Young-diagram inequalities for an SU(3) strip with four sites, two triangles and one square per cell

For each n ∈ ℤ, the sites aₙ, bₙ, cₙ and dₙ have three states (colours), P swaps two sites, and

H = Σₙ [2 [P(aₙ, bₙ) + P(bₙ, dₙ) + P(aₙ, cₙ) + P(cₙ, dₙ)] − P(bₙ, cₙ) − P(bₙ, aₙ₊₁) − P(dₙ, bₙ₊₁)].

Bound the ground-state energy per cell, e, in exact rationals.

Bounds and percentage ranges are rounded outwards (lower ends down, upper ends up), but values after ≈ are rounded to the nearest. The gap and percentages come from the printed bounds.

Averaged over n, let x = ⟨P(aₙ, bₙ) + P(bₙ, dₙ)⟩/2, y = ⟨P(aₙ, cₙ) + P(cₙ, dₙ)⟩/2, z = ⟨P(bₙ, cₙ)⟩ and u = ⟨P(bₙ, aₙ₊₁) + P(dₙ, bₙ₊₁)⟩/2, so that e = 4x + 4y − z − 2u. A block here is two groups of sites, with one coupling inside each and one between them. The sum P(A) of all swaps in a group equals Σ(column − row) over the boxes of its Young diagram, which has at most three rows and is written by row lengths. The swaps across are P(A; B) = P(A ∪ B) − P(A) − P(B), and α⊗β → γ gives the diagrams of A, B and A ∪ B. A block's lowest level, averaged over its images under the lattice's symmetries, is a linear inequality on the means, and a linear program combines these.

Single bonds give x ≥ −1, y ≥ −1, z ≤ 1 and u ≤ 1, so e ≥ −4 − 4 − 1 − 2 = −11.

Blocks of three sites:
- 2P(b₁, c₁; a₁) − P(b₁, c₁) is least for [11]⊗[1] → [111], at 2(−3 + 1) − (−1) = −3, tied with [2]⊗[1] → [21], so 2x + 2y − z ≥ −3 (the last optimum had −5).
Then e = 2x + (2x + 2y − z) + 2y − 2u ≥ −2 − 3 − 2 − 2 = −9. An optimal point is x = −1, y = −1, z = −1, u = 1.

Blocks of four sites:
- P(a₁, d₁; b₁, c₁) is least for [11]⊗[2] → [211], at −2 + 1 − 1 = −2, tied with [2]⊗[11] → [211] and [2]⊗[2] → [22], so x + y ≥ −1 (was −2).
Then e = 2(x + y) + (2x + 2y − z) − 2u ≥ −2 − 3 − 2 = −7. An optimal point is x = 0, y = −1, z = 1, u = 1. Such blocks of five or six gain nothing in x, y, z and u alone.

All two-group blocks of up to six among seven consecutive sites (ordered a₁, b₁, c₁, d₁, a₂, …), with 16 unknowns, stay at −7.

From above, take products of antisymmetrized blocks. A swap is −1 inside one, and between blocks its mean is the chance of equal colours. Periods of 1, 2 and 3 cells were searched.
- Single sites, repeated every two cells: give colour 1 to a₁, d₁, b₂, c₂ and colour 2 to b₁, c₁, a₂, d₂. Then x = 0, y = 0, z = 1 and u = 1, so e ≤ −3.
- Pairs, repeated every three cells: antisymmetrize a₁c₁ in colours {1, 2}, b₁d₁ in colours {1, 3}, a₂b₂ in colours {1, 3}, c₂d₂ in colours {1, 2}, a₃b₃ in colours {1, 2} and c₃d₃ in colours {1, 3}. Then x = (3×1/4 − 3×1)/6 = −3/8, y = (3×1/4 − 3×1)/6 = −3/8, z = 1/4 and u = (5×1/2 + 1/4)/6 = 11/24, so e ≤ −25/6 ≈ −4.1667.
- Up to three sites: nothing lower was found.

Numerically, weighted clusters of 9 sites certify e ≥ −6.509 (0.9 s for the best cluster tried), and a matrix-product state of bond dimension 32 certifies e ≤ −6.330 (4 s). The gap between the rational bounds −7 and −25/6 is 2.83, about 35% of the best upper bound's depth below the infinite-temperature energy of 5/3. By the numerical bounds, the rational lower bound's own error is 17 to 24% of that gap.

The matrix-product state has x = −0.4110, y = −0.5556, z = 0.9906 and u = 0.7368 (uncertified). Its excess over −7, which includes its own error, is the sum of each inequality's slack times its multiplier:

inequality | slack | multiplier | product
x + y ≥ −1 | 0.0334 | 2 | 0.0668
2x + 2y − z ≥ −3 | 0.0762 | 1 | 0.0762
u ≤ 1 | 0.2632 | 2 | 0.5264

These products, from the rounded means, add up to 0.6694.